Is Seidl's plan optimal for three electrons with a softened Coulomb repulsion?

On a continuous line, the unit cells from x = 0 to 7 have constant densities ρ = A 0.8, B 0.6, C 0.7, D 0.4, E 0.25, F 0.15, G 0.1. Pairs at distance d repel with w = 1/√(d² + 9). V is the least mean repulsion of any plan, a joint distribution of the 3 positions with density ρ.

Bounds on V are rounded outwards (lower ones down, upper ones up), and percentages come from the printed numbers. Numbers after “at least” are rounded down, and those after “within” up, as is the constant κ.

With ∫xρ = 7.05 and ∫x²ρ = 24.90, the mean d² of a pair is at most (24.90 − 49.7/3) ≈ 8.33, which would need a fixed centre of mass. As w is falling and convex in d², V ≥ 0.720.

The running totals of ρ are 0.8, 1.4, 2.1, 2.5, 2.75, 2.9, 3. Seidl's plan puts particles where they reach t, t + 1 and t + 2, for t uniform in (0, 1), moving linearly through
t | positions | repulsion, at the unrounded positions
0 | 0, 1.33, 2.86 | 0.843
0.1 | 0.13, 1.5, 3 | 0.842
0.4 | 0.5, 2, 3.75 | 0.812
0.5 | 0.63, 2.14, 4 | 0.802
0.75 | 0.94, 2.5, 5 | 0.750
0.8 | 1, 2.57, 5.33 | 0.730
0.9 | 1.17, 2.71, 6 | 0.697
1 | 1.33, 2.86, 7 | 0.649
Integrating over t gives V ≤ 0.7825034. The plan would be optimal if w were convex in d, but w is concave below d ≈ 2.12. The tangent at d = 3.82 stays under w down to 0, and using it on that stretch makes w convex and gives V ≥ 0.7566709. The two differ because neighbours come within 1.34.

A plan on cell centres becomes a continuous one, with the same distances, when all particles slide together across their cells. This one gives V ≤ 0.7838:
probability | cells | d | repulsion, rounded
0.2 | ABE | 1, 4, 3 | 0.3162 + 0.2000 + 0.2357 = 0.7519
0.1 | ACC | 2, 2, 0 | 0.2774 + 0.2774 + 0.3333 = 0.8881
0.4 | ACD | 2, 3, 1 | 0.2774 + 0.2357 + 0.3162 = 0.8293
0.05 | ACE | 2, 4, 2 | 0.2774 + 0.2000 + 0.2774 = 0.7548
0.05 | ACG | 2, 6, 4 | 0.2774 + 0.1491 + 0.2000 = 0.6265
0.15 | BBF | 0, 4, 4 | 0.3333 + 0.2000 + 0.2000 = 0.7333
0.05 | BBG | 0, 5, 5 | 0.3333 + 0.1715 + 0.1715 = 0.6763

For a lower bound, take any plan and round each coordinate up or down at random, independently and without bias, to a mesh of spacing h. That adds a variance of h²/6 on average, so if w″ ≤ κ the repulsion rises by at most κh²/6 for each pair, or κh²/2 in all. Here w″ peaks at d² = 13.5, and κ = 0.0075 suffices. Whatever the plan, each cell's weight goes equally to its ends, giving node occupations m. So for any potential u on the nodes, the rounded plan costs at least the mesh bound, Σmu + min(repulsion − Σu), minimized over all their configurations. For h = 1, with an optimal u rounded:
x = 0, 1, 2, 3, 4, 5, 6, 7: m = 0.4, 0.7, 0.65, 0.55, 0.325, 0.2, 0.125, 0.05; u = 0.1925, 0.2671, 0.2916, 0.2671, 0.1925, 0.1151, 0.0509, 0
Rounded down, Σmu is 0.69236 and the minimum is 0.07803, with particles at 0, 3 and 3.

Finer meshes, with upper bounds from sliding plans across cells of side h (the best of which stands for V in gap/V), give
h | nodes | mesh bound | κh²/2, rounded up | V ≥ | V ≤ | gap/V | time
1 | 8 | 0.7703 | 0.0038 | 0.7665 | 0.7838 | 2.2% | 0.01 s
1/2 | 15 | 0.7751 | 0.0010 | 0.7741 | 0.7782 | 0.53% | 0.01 s
1/4 | 29 | 0.77613 | 0.00024 | 0.77589 | 0.77687 | 0.13% | 0.01 s
1/8 | 57 | 0.776397 | 0.000059 | 0.776338 | 0.776580 | 0.031% | 0.03 s
1/16 | 113 | 0.776465 | 0.000015 | 0.776450 | 0.776512 | 0.0080% | 0.1 s
1/32 | 225 | 0.7764819 | 0.0000037 | 0.7764782 | 0.7764935 | 0.0020% | 1 s

In the finest mesh plan, particles can coincide, and the centre of mass has variance 0.17, against 0.40 in Seidl's. A particle's mean distance to its nearest neighbour, by its cell, is (uncertified)
cell | A | B | C | D | E | F | G
Seidl's plan | 1.48 | 1.46 | 1.54 | 1.67 | 2.18 | 2.89 | 3.71
mesh plan | 1.78 | 0.61 | 0.85 | 1.19 | 2.90 | 3.60 | 4.14

The best of these bounds are 0.7764782 ≤ V ≤ 0.7764935, so Seidl's plan is too high by at least 0.77%. Changing the range in w = 1/√(d² + s), and taking the better of the mesh h = 1/16 and the bounds from Seidl's plan:
s | V ≥ | V ≤ | Seidl's plan | which is
1 | 1.2705 | 1.2706 | 1.2706 | optimal, as the tangent at d = 1.28 leaves w unchanged at all its distances
4 | 0.98864 | 0.98881 | 0.98991 | too high by at least 0.11%
25 | 0.53161 | 0.53165 | 0.53602 | too high by at least 0.82%
81 | 0.31874 | 0.31875 | 0.32017 | too high by at least 0.44%